The ground state's angular momentum in a quantum ring in a uniform field

The Hamiltonian H = (−i∇ − A)² − 16r² acts on the continuum ring 2/3 < r < 1, with ∂ψ/∂r = 0 at r = 2/3 and ψ = 0 at r = 1. The field is B = 2, in the hole too, so A_φ = r. Which angular factor e^(imφ) has the lowest level E, and what is E?

Bounds are rounded outwards (lower ones down, upper ones up). Gaps come from the printed numbers.

The enclosed flux is Φ = r² quanta, and sector m has the potential (m − Φ)²/r² − 16r². Since 4/9 ≤ Φ ≤ 1, any m < 0 or m > 1 has a higher potential everywhere than the nearer of those two, and can't be lowest. Put r = 2/3 + (1/3)x and call the radial function f(x). For f > 0 obeying the boundary conditions, a sector's lowest level lies within the range of Hf/f (Barta). When its numerator and denominator are expanded in x^j(1 − x)^(n − j), with n the larger degree, Hf/f is a weighted mean of the ratios of their coefficients. Numerical solutions suggest separating the sectors at 16.98.

m = 1: Hf = [−(108 + 108x + 27x²)f″ − (54 + 27x)f′ − (77 + 184x + 126x² + 40x³ + 5x⁴)f]/(12 + 12x + 3x²), with f′(0) = 0.
  f = (1 − x)(65 + 65x − 18x² − 17x³ − x⁴ + 2x⁵), f′ = −166x + 3x² + 64x³ + 15x⁴ − 12x⁵,
  Hf/f = (12923 + 27207x + 12826x² − 5494x³ − 4499x⁴ + 623x⁵ + 528x⁶ − 127x⁷ − 75x⁸ − 10x⁹)/(780 + 1560x + 759x² − 225x³ − 270x⁴ − 39x⁵ + 21x⁶ + 6x⁷).
The ratios are 12923/780 ≈ 16.57, 143514/8580 ≈ 16.73, 695710/41319 ≈ 16.84, 1931616/114288 ≈ 16.90, 3383773/199959 ≈ 16.92, 3877416/229281 ≈ 16.91, 2906184/172110 ≈ 16.89, 1374165/81459 ≈ 16.87, 372033/22032 ≈ 16.89, 43902/2592 ≈ 16.94, all below 16.98.

m = 0: Hf = [−(54 + 27x)f″ − 27f′ − (40 + 60x + 30x² + 5x³)f]/(6 + 3x).
  f = (1 − x)(86 + 86x − 28x² − 18x³ − 3x⁴ + 3x⁵), f′ = −228x + 30x² + 60x³ + 30x⁴ − 18x⁵,
  Hf/f = (8872 + 12784x + 2614x² − 4336x³ − 1306x⁴ + 740x⁵ − 75x⁷ − 15x⁸)/(516 + 774x + 90x² − 192x³ − 72x⁴ + 9x⁵ + 9x⁶).
The ratios are 8872/516 ≈ 17.19, 83760/4902 ≈ 17.09, 340518/19956 ≈ 17.06, 776644/45498 ≈ 17.07, 1084704/63528 ≈ 17.07, 948708/55587 ≈ 17.07, 507114/29736 ≈ 17.05, 151389/8883 ≈ 17.04, 19278/1134 ≈ 17.00, all above 16.98.

So the ground state has m = 1. Polynomials fitted to flatten Hf/f about the numerical energies, checked exactly, for it and for m = 0, which lies about 0.277 higher:
degree | E ≥ | E ≤ | m = 0 level ≥ | ≤ | E's gap/splitting | seconds
3 | 10 | 23 | 11 | 23 | 47 | 0.008
4 | 16.0 | 18.3 | 16.3 | 18.5 | 8.3 | 0.009
6 | 16.809 | 16.820 | 17.085 | 17.097 | 0.040 | 0.02
8 | 16.81421 | 16.81458 | 17.09077 | 17.09109 | 0.0013 | 0.02
11 | 16.81440368 | 16.81440387 | 17.09092962 | 17.09092975 | 6.9e-7 | 0.03

The candidate sectors' lowest levels are about 17.091 (m = 0) and 16.814 (m = 1).

The lowest sector as B is scaled:
factor | m | lower | upper
0.3 | 0 | 16.5461 | 16.5462
0.55 | 0 | 16.6733 | 16.6734
0.85 | 0 | 16.9248 | 16.9249
1 | 1 | 16.8144 | 16.8145
1.1 | 1 | 16.7401 | 16.7402
So E is lower at factor 1 than at 0.85, although the field is stronger.